The saturation field of the spin-½ Heisenberg three-leg triangular strip

Each cell n ∈ ℤ has spins aₙ, bₙ and cₙ of length ½ (ħ = 1), and

H = H₀ − h Sᶻ_total, with H₀ = Σₙ [aₙ·aₙ₊₁ + bₙ·bₙ₊₁ + cₙ·cₙ₊₁ − 0.5 (aₙ·bₙ + bₙ·cₙ + bₙ·aₙ₊₁ + cₙ·bₙ₊₁)].

Bracket h_sat, the least h at which the polarized state is a ground state.

Bounds are rounded outwards (lower ones down, upper ones up). Excesses come from the printed numbers, and the one after “up to” is rounded up.

The polarized state has ⟨H₀⟩ = 3 × 1/4 − 4 × 0.5 × 1/4 = 0.25 per cell. A magnon (one spin lowered by a step) of momentum k costs an eigenvalue of h + T, where the Hermitian matrix T has

T_aa = −0.5 + cos k, T_bb = cos k, T_cc = −0.5 + cos k, T_ab = −0.25 (1 + e^(−ik)), T_ac = 0, T_bc = −0.25 (1 + e^(−ik)).

With u = cos k, det(h + T) = (h + u − 0.5)(h² + 2uh − 0.5h + u² − 0.75u − 0.25). This is h(h + 1.5)(h + 0.5) at k = 0 and (h − 1)(h − 1.5)² at k = π. Over all k, the largest root in h occurs at k = π. Below it a magnon lowers the energy, so h_sat ≥ h₁ = 1.5, where det(h + T) = (u + 1)²(u + 1.25).

For each spin let ν = ½ − Sᶻ and β = S⁺. Then, summing the quadratic form over sites, H = const + β†(h + T)β + V, with

V = Σₙ [ν(aₙ)ν(aₙ₊₁) + ν(bₙ)ν(bₙ₊₁) + ν(cₙ)ν(cₙ₊₁) − 0.5 [ν(aₙ)ν(bₙ) + ν(bₙ)ν(cₙ) + ν(bₙ)ν(aₙ₊₁) + ν(cₙ)ν(bₙ₊₁)]].

Magnons attract through ν(aₙ)ν(bₙ), ν(bₙ)ν(cₙ), ν(bₙ)ν(aₙ₊₁) and ν(cₙ)ν(bₙ₊₁), so h₁ might not suffice.

N magnons that change H₀ by E prove h_sat ≥ −E/N. On Bloch sums of the magnon pairs a₁c₁, a₁c₂, c₁a₂ and c₁a₃ with momentum 0, H₀ changes by [[−1, 1, 1, 0], [1, −1, 0, 0], [1, 0, −1, 1], [0, 0, 1, −1]], with lowest level at most −2.6180, so h_sat ≥ 1.3090, not yet above h₁. Each row below limits the span from the first magnon to the last, in sites ordered a₁, b₁, c₁, a₂, …, which cramps the larger N.

N | greatest span | states | momentum | mean span | h_sat ≥ | above h₁?
2 | 48 | 144 | 0 | 14.6 | 1.4964 | no
3 | 24 | 828 | 0.93π | 8.4 | 1.4534 | no
4 | 16 | 1680 | 0 | 10.2 | 1.4005 | no
5 | 12 | 1485 | π | 9.4 | 1.2588 | no
6 | 12 | 2376 | 0 | 9.9 | 1.2191 | no

From above, H is the sum of the translates of

K = a₁·a₂ + b₁·b₂ + c₁·c₂ − (1/4) (a₁·b₁ + a₂·b₂ + b₁·c₁ + b₂·c₂) − (1/2) (b₁·a₂ + c₁·b₂) − h[(1/2) (aᶻ₁ + aᶻ₂ + bᶻ₁ + bᶻ₂ + cᶻ₁ + cᶻ₂)],

whose polarized state lies below all its states with 1, 2, 3 and 4 magnons beyond h ≈ 1.561, 1.572, 1.667 and 0.786 respectively (no larger number needs more than the highest of these), so h_sat ≤ 1.667. Longer runs of sites, and added terms that cancel between translates, give these upper bounds:

best cluster tried of each length | equal shares | best terms added | excess over 1.5 | time
a₁…c₂ | 1.667 | 1.667 | 11% | 0.09 s
b₁…b₃ | 1.703 | 1.62501 | 8.3% | 0.1 s
c₁…a₄ | 1.732 | 1.575 | 5.0% | 0.2 s
a₁…c₃ | 1.795 | 1.568 | 4.5% | 0.6 s
a₁…a₄ | 1.801 | 1.542 | 2.8% | 5 s

So 1.5 ≤ h_sat ≤ 1.542, which leaves open an excess of up to 2.8% over h₁. The upper bound comes from the row a₁…a₄, by a separate certificate that is not printed.

With coupling g on aₙ·bₙ + bₙ·cₙ + bₙ·aₙ₊₁ + cₙ·bₙ₊₁, and 2, 3 and 4 magnons kept within spans of only 32, 16 and 10 sites, which can understate or hide their binding:

g | h₁ | reached at | from 2 to 4 magnons | best upper bound on a₁…c₃
−0.25 | 1.75 | k = π | no clear gain | 1.7808
−0.75 | 1.25 | k = π | no clear gain | 1.3591
−1 | 1 | k = π | 1.0245 (N = 3) | 1.1557
−1.5 | 0.5625 | cos k = −11/16 | 0.6441 (N = 3) | 0.7619
−2 | 0.25 | cos k = −1/4 | 0.2871 (N = 3) | 0.3835